Interstitial ordering on the triangular lattice, with a hard core, V₂, V₃ and V₅

The infinite triangular lattice consists of the integer points (x, y), with metric R² = x² + xy + y². Each site has an occupation n = 0 or 1, and H = Σ V nᵢnⱼ, counting each pair once, with couplings labelled by symmetry class. No two particles may form a pair of class 1. The particles model guest atoms in one gallery of a layered host, ignoring any lower symmetry of the host.

class | R² | example | pairs per site
1 | 1 | (0,0) to (1,0) | 3
2 | 3 | (0,0) to (1,1) | 3
3 | 4 | (0,0) to (2,0) | 3
5 | 9 | (0,0) to (3,0) | 3

Bound the least energy per site E₀ at each filling θ from 0 to close packing, for (V₂, V₃, V₅) = (12, 11, 7), (5, 1, 1), (6, 5, −1), (5, 1, −1) and (3, 2, 3).

With spatial averages θ = ⟨n⟩ and P = ⟨nᵢnⱼ⟩, the energy per site is E = 3V₂P₂ + 3V₃P₃ + 3V₅P₅. An inequality that holds in every state of a small cluster can be averaged over all the cluster's symmetry images. That makes it a linear constraint on these moments in any configuration, periodic or not. Below, a, b, c, … are the values on a cluster's sites, in order, and brackets give the classes of their pairs. Coexisting domains of two structures attain the chord between their points (θ, E). Kanamori's method proves a chord to be E₀ by writing E minus the chord as a sum of nonnegative terms.

For (12, 11, 7), E = 36P₂ + 33P₃ + 21P₅. A search of periodic cells suggests these structures, with moments (θ, P₂, P₃, P₅):
I: the empty lattice; (0, 0, 0, 0); E = 0
II: particles only where 2x − y ≡ 0 mod 7 (7-site √7×√7 cell); (1/7, 0, 0, 0); E = 0
III: particles only where x − y ≡ 0 mod 5 (5-site cell); (1/5, 1/15, 0, 0); E = 12/5
IV: particles only where x − y ≡ 0 mod 4 (4-site cell); (1/4, 1/12, 1/12, 0); E = 23/4
V: particles only where x − y ≡ 0, 3 mod 7 (7-site cell); (2/7, 4/21, 1/21, 2/21); E = 73/7
VI: particles only where x − y ≡ 0 mod 3 (3-site √3×√3 cell); (1/3, 1/3, 0, 1/3); E = 19

Chord I–II is exact, as E = 36P₂ + 33P₃ + 21P₅ ≥ 0.
On the centred hexagon a (1,0), b (2,0), c (0,1), d (1,1), e (2,1), f (0,2), g (1,2) [ab, ac, ad, bd, be, cd, cf, de, df, dg, eg, fg excluded; ae, af, bc, bg, cg, ef in class 2; ag, bf, ce in 3], the integer N = a+b+c+d+e+f+g has ⟨N⟩ = 7θ and ⟨N²⟩ = 7θ + 12P₂ + 6P₃, so (N−1)(N−2) ≥ 0 gives L₁ = 1 − 7θ + 6P₂ + 3P₃ ≥ 0.
Chord II–III is exact, as E − (42θ − 6) = 6L₁ + 15P₃ + 21P₅ ≥ 0.
On the 6-site cluster a (0,0), b (1,0), c (2,0), d (0,1), e (1,1), f (0,2) [ab, ad, bc, bd, be, ce, de, df, ef excluded; ae, bf, cd in 2; ac, af, cf in 3], N = a+b+c+d+e+f has ⟨N⟩ = 6θ and ⟨N²⟩ = 6θ + 6P₂ + 6P₃, so (N−1)(N−2) ≥ 0 gives L₂ = 1 − 6θ + 3P₂ + 3P₃ ≥ 0.
Chord III–IV is exact, as E − (67θ − 11) = L₁ + 10L₂ + 21P₅ ≥ 0.
On the centred triangle a (0,0), b (3,0), c (1,1), d (0,3) [ac, bc, cd in 2; ab, ad, bd in 5], N = a+b−c+d has ⟨N⟩ = 2θ and ⟨N²⟩ = 4θ − 6P₂ + 6P₅, so N(N−1) ≥ 0 gives L₃ = θ − 3P₂ + 3P₅ ≥ 0.
On a (0,0), b (1,0), c (2,0), d (0,1), e (1,1) [ab, ad, bc, bd, be, ce, de excluded; ae, cd in 2; ac in 3], N = a+b+c+d+e has ⟨N⟩ = 5θ and ⟨N²⟩ = 5θ + 4P₂ + 2P₃, so (N−1)(N−2) ≥ 0 gives L₄ = 1 − 5θ + 2P₂ + P₃ ≥ 0.
Chord IV–V is exact, as E − (131θ − 27) = 3L₂ + 7L₃ + 24L₄ ≥ 0.
On a (1,−1), b (−1,0), c (0,0), d (1,0), e (2,0), f (0,1) [ac, ad, bc, cd, cf, de, df excluded; ab, ae, af, bf, ef in 2; bd, ce in 3; be in 5], N = a−b+c+d−e+f has ⟨N⟩ = 2θ and ⟨N²⟩ = 6θ − 6P₂ − 4P₃ + 2P₅, so N(N−1) ≥ 0 gives L₅ = 2θ − 3P₂ − 2P₃ + P₅ ≥ 0.
Chord V–VI is exact, as E − (180θ − 41) = 17L₂ + 24L₄ + 21L₅ ≥ 0.
On (0,0), (3,0) [in class 5], L₆ = ⟨a(1−b)⟩ = θ − P₅ ≥ 0.
Also 1/3 − θ = (1/3)L₄ + (2/9)L₅ + (2/9)L₆ + (1/9)P₃, so VI is close-packed.

So at chemical potential μ the ground state has θ = 1/7 for 0 < μ < 42, θ = 1/5 for 42 < μ < 67, θ = 1/4 for 67 < μ < 131 and θ = 2/7 for 131 < μ < 180. A linear program at fixed θ also bounds E₀, starting from the range that the one-site moment leaves each term alone (Fréchet's inequalities). The table gives its bound at the θ of II, III, IV, V and VI as larger clusters are admitted, and the worst gap there, relative to |E| = 19 of VI.

θ | 1/7 | 1/5 | 1/4 | 2/7 | 1/3 | gap
each term alone (Fréchet) | 0 | 0 | 0 | 0 | 0 | 100%
plus L on ≤ 4 sites | 0 | 0 | 0 | 0 | 0 | 100%
plus L on ≤ 5 sites | 0 | 0 | 43/8 | 143/14 | 50/3 | 13%
plus L on ≤ 6 sites | 0 | 11/5 | 23/4 | 73/7 | 19 | 1.1%
plus L on ≤ 7 sites | 0 | 12/5 | 23/4 | 73/7 | 19 | 0

For (5, 1, 1), E = 15P₂ + 3P₃ + 3P₅. The candidates are:
I: θ = 0, E = 0
II: θ = 1/7, E = 0
VII: particles only at (0,0), with periods (2,0), (0,2) (4-site 2×2 cell); (1/4, 0, 1/4, 0); E = 3/4
VI: θ = 1/3, E = 6

Chord I–II is exact, as E = 15P₂ + 3P₃ + 3P₅ ≥ 0.
Chord II–VII is exact, as E − (7θ − 1) = L₁ + 9P₂ + 3P₅ ≥ 0.
On (0,0), (1,0), (3,0) [ab excluded; bc in 3; ac in 5], (a+b−c)(a+b−c−1) ≥ 0 gives L₇ = θ − P₃ − P₅ ≥ 0.
Chord VII–VI is exact, as E − (63θ − 15) = 15L₄ + 5L₅ + 2L₇ ≥ 0.
So θ = 1/7 for 0 < μ < 7 and θ = 1/4 for 7 < μ < 63. At θ = 1/3 the linear program's bound, with Fréchet's inequalities always kept, drops from 6 to 8/3 without L₄ and 13/3 without L₅. No other single L matters there.

For (6, 5, −1), E = 18P₂ + 15P₃ − 3P₅. The candidates are:
I: θ = 0, E = 0
VIII: particles only at (0,0), with periods (3,0), (0,3) (9-site 3×3 cell); (1/9, 0, 0, 1/9); E = −1/3
II: θ = 1/7, E = 0
IX: particles only at (0,0), (1,1), with periods (3,0), (0,3) (9-site 3×3 cell); (2/9, 1/9, 0, 2/9); E = 4/3
VI: θ = 1/3, E = 5

Chord I–VIII is exact, as E + 3θ = 3L₆ + 18P₂ + 15P₃ ≥ 0.
On a (2,−1), b (0,0), c (1,0), d (2,0), e (3,0), f (0,1), g (1,1), k (2,1), l (0,2), m (1,2), add these lines, whose means follow the arrows:
  b + e − 2(a + c + d + f + g + k + l + m) → −14θ
  2(ag + ck + cl + df + dm + fm + kl) + ab + ae + bg + eg → 18P₂
  3(bl + em) + 2(af + ak + cm + dl + fk) → 16P₃
  −4be → −4P₅
  2(al + am) − (bk + bm + ef + el) → 0, in a further class 4, with R² = 7
Over 66 allowed states the least sum is −2, so L₈ = 1 − 7θ + 9P₂ + 8P₃ − 2P₅ ≥ 0.
Chord VIII–II is exact, as E − ((21/2)θ − 3/2) = (3/2)L₈ + (9/2)P₂ + 3P₃ ≥ 0.
On a (0,0), b (1,0), c (2,0), d (3,0), e (0,1), f (1,1), g (2,1), k (0,2), l (1,2), add:
  −2(b + c + e + f + g + k + l) → −14θ
  2(bg + bk + ce + cl + el + gk) + af + df → 14P₂
  2(ak + bl + ck + dl + eg) → 10P₃
  −2ad → −2P₅
Over 41 allowed states the least sum is −2, so L₉ = 1 − 7θ + 7P₂ + 5P₃ − P₅ ≥ 0.
Chord II–IX is exact, as E − ((84/5)θ − 12/5) = (3/5)L₈ + (9/5)L₉ + (6/5)P₃ ≥ 0.
Chord IX–VI is exact, as E − (33θ − 6) = 6L₂ + 3L₇ ≥ 0.
So θ = 1/9 for −3 < μ < 21/2, θ = 1/7 for 21/2 < μ < 84/5 and θ = 2/9 for 84/5 < μ < 33.

For (5, 1, −1), E = 15P₂ + 3P₃ − 3P₅. The candidates are:
I: θ = 0, E = 0
VIII: θ = 1/9, E = −1/3
X: particles only where 2x − y ≡ 0 mod 6 (6-site cell); (1/6, 0, 1/18, 1/18); E = 0
VII: θ = 1/4, E = 3/4
VI: θ = 1/3, E = 4

Chord I–VIII is exact, as E + 3θ = 3L₆ + 15P₂ + 3P₃ ≥ 0.
On a (1,−1), b (2,−1), c (0,0), d (1,0), e (2,0), f (3,0), g (0,1), k (1,1), l (2,1), m (0,2), o (1,2), add:
  o − (b + d + e + g + k + l + m) → −6θ
  2bc + bk + ck + dl + dm + eg + eo + go + lm → 10P₂
  bg + bl + em + gl − do → 3P₃
  −cf − 2ao → −3P₅
  bm + fm − (bo + co) → 0, in class 4
Over 86 allowed states the least sum is −1, so L₁₀ = 1 − 6θ + 10P₂ + 3P₃ − 3P₅ ≥ 0.
Chord VIII–X is exact, as E − (6θ − 1) = L₁₀ + 5P₂ ≥ 0.
On the sites of L₁₀, add:
  −(d + e + g + k + l + m) → −6θ
  bc + ck + dl + dm + eg + eo + go + lm → 8P₂
  em + gl → 2P₃
  −(ao + cf) → −2P₅
  fm − bo → 0, in class 4
Over 86 allowed states the least sum is −1, so L₁₁ = 1 − 6θ + 8P₂ + 2P₃ − 2P₅ ≥ 0.
Chord X–VII is exact, as E − (9θ − 3/2) = (3/2)L₁₁ + 3P₂ ≥ 0.
Chord VII–VI is exact, as E − (39θ − 9) = 9L₄ + L₅ + 4L₇ ≥ 0.
So θ = 1/9 for −3 < μ < 6, θ = 1/6 for 6 < μ < 9 and θ = 1/4 for 9 < μ < 39. At θ = 1/3 the linear program's bound drops from 4 to 2 without L₄ and 11/3 without L₅. No other single L matters there.

For (3, 2, 3), E = 9P₂ + 6P₃ + 9P₅. The candidates are:
I: θ = 0, E = 0
II: θ = 1/7, E = 0
III: θ = 1/5, E = 3/5
IV: θ = 1/4, E = 5/4
XI: particles only at (0,0), (2,0), (4,0), (5,1), (0,2), (2,2), (1,4), with periods (3,3), (−3,6) (27-site 3√3×3√3 cell); (7/27, 2/27, 4/27, 0); E = 14/9
XII: particles only where 3x − y ≡ 0, 2, 7, 9 mod 15 (15-site cell); (4/15, 1/9, 1/9, 1/45); E = 28/15
V: θ = 2/7, E = 20/7
VI: θ = 1/3, E = 6

Chord I–II is exact, as E = 9P₂ + 6P₃ + 9P₅ ≥ 0.
Chord II–III is exact, as E − ((21/2)θ − 3/2) = (3/2)L₁ + (3/2)P₃ + 9P₅ ≥ 0.
Chord III–IV is exact, as E − (13θ − 2) = 2L₁ + L₃ + 6P₅ ≥ 0.
On a (0,−2), b (1,−2), c (2,−2), d (3,−2), e (0,−1), f (2,−1), g (−2,0), k (−1,0), l (0,0), m (1,0), o (2,0), p (3,0), r (−2,1), s (0,1), t (2,1), u (−2,2), v (−1,2), w (0,2), β (1,2), γ (−2,3), ζ (0,3), add:
  e + f + k + o + v + w − (a + d + g + p + γ + ζ) − 3(l + m + s) → −9θ
  −(bl + cm + lr + mt + su + sβ) − 2(ak + do + eg + em + fl + fp + ks + lv + mw + os + vζ + wγ) → −30P₂
  ac + al + bd + dm + es + fs + gl + gu + km + lo + lw + mp + mv + pβ + rγ + sγ + sζ + tζ − (bk + bm + cl + co + er + ft + lu + mβ + rs + st + uw + vβ) − 2(ef + kv + ow) − 3(ag + dp + γζ) → −9P₃
  4(ad + gγ + pζ) + 3(as + ds + gm + lp + lζ + mγ) + br + ct + ew + fv + ko + uβ → 36P₅
  af + am + bs + cs + de + dl + gs + gv + kγ + lt + lβ + lγ + mr + mu + mζ + oζ + ps + pw − (ar + bg + bo + ck + cp + dt + eo + eu + ev + fk + fw + fβ + kw + ov + rw + tv + uζ + βγ) → 0, in class 4
Over 7,382 allowed states the least sum is −6, so L₁₂ = 2 − 3θ − 10P₂ − 3P₃ + 12P₅ ≥ 0.
Chord IV–XI is not proved: E − (33θ − 204/29) = (21/29)L₃ + (192/29)L₄ + (6/29)L₁₂ + (126/29)P₅ ≥ 0 falls 1/29 short, at moments (15/58, 5/58, 7/58, 0) for which no structure was found.
Chord XI–XII is not proved: E − (42θ − 543/58) = (3/29)L₃ + (465/58)L₄ + (39/58)L₁₂ + (18/29)P₅ ≥ 0 falls 5/174 short.
Chord XII–V is exact, as E − (52θ − 12) = 2L₃ + 12L₄ + 3L₅ ≥ 0.
Chord V–VI is exact, as E − (66θ − 16) = 4L₂ + 12L₄ + 9L₅ ≥ 0.
So θ = 1/7 for 0 < μ < 21/2, θ = 1/5 for 21/2 < μ < 13 and θ = 2/7 for 52 < μ < 66. This leaves out the structures next to an unproved chord. At θ = 1/3 the linear program's bound drops from 6 to 10/3 without L₄ and 19/4 without L₅. No other single L matters there.

The searches whose results were kept took 1 s.